Densest packings on the bcc lattice that avoid given separations

The infinite bcc lattice consists of the integer points (x, y, z) with all three coordinates even or all odd, with metric R² = x² + y² + z². Each site has an occupation n = 0 or 1. Pairs fall into symmetry classes, and no two particles may form a pair of an excluded class.

class | R² | example | pairs per site
1 | 3 | (0,0,0) to (1,1,1) | 4
5 | 12 | (0,0,0) to (2,2,2) | 4
6 | 16 | (0,0,0) to (4,0,0) | 3
8 | 20 | (0,0,0) to (4,2,0) | 12

Bound the greatest density θ of this hard-core gas, over all configurations, when the excluded classes are {5}, {1, 5, 6} or {1, 5, 6, 8}.

An inequality that holds in every state of a small cluster can be averaged over all the cluster's symmetry images. That makes it a linear constraint on θ = ⟨n⟩ in any configuration, periodic or not. Below, a, b, c, … are the values on a cluster's sites, in order, and brackets give the classes of their pairs.

Excluding {5}.
On the pair a (0,0,0), b (2,2,2) [excluded], ⟨(1−a)(1−b)⟩ = 1 − 2θ ≥ 0. Hence θ ≤ 1/2.
With particles only where x + y + z ≡ 0, 1 mod 4 (4-site cell, B32 order), θ = 1/2 is attained.

Excluding {1, 5, 6}.
On the straight row a (0,0,0), b (1,1,1), c (2,2,2) [all pairs excluded], only one particle fits, so 1 − 3θ ≥ 0. Hence θ ≤ 1/3.
On a cluster of 19 sites, optimized weights (not listed), checked on all 840 allowed states, give 67 − 299θ ≥ 0. Hence θ ≤ 67/299.
With particles only where x + y + z ≡ 0 mod 5 (5-site cell, space group R-3m), θ = 1/5, which is 36/1495 short.

Excluding {1, 5, 6, 8}.
On a (0,−2,0), b (−2,0,0), c (0,0,0), d (2,0,0), e (0,2,0), f (−1,−1,1), g (1,−1,1), k (−1,1,1), l (1,1,1), m (0,−2,2), o (−2,0,2), p (2,0,2), r (0,2,2), add these lines, whose means follow the arrows:
  8c − 3(m + o + p + r) − 4(a + b + d + e) → −20θ
  3(am + bo + dp + er) + fg + fk + gl + kl − 4(ac + bc + cd + ce) → 0, in a further class 2, with R² = 4
  4(ab + ad + be + de) + 2(mo + mp + or + pr) − 4(cm + co + cp + cr + fl + gk) → 0, in a further class 3, with R² = 8
Over 101 allowed states the least sum is −4, so 1 − 5θ ≥ 0. Hence θ ≤ 1/5.
With the same packing, θ = 1/5 is attained.

excluded classes | sites in the largest cluster that the bound uses | upper bound | packing's density | gap relative to that density
{5} | 2 | 1/2 | 1/2 | 0
{1, 5, 6} | 19 | 67/299 | 1/5 | 12%
{1, 5, 6, 8} | 13 | 1/5 | 1/5 | 0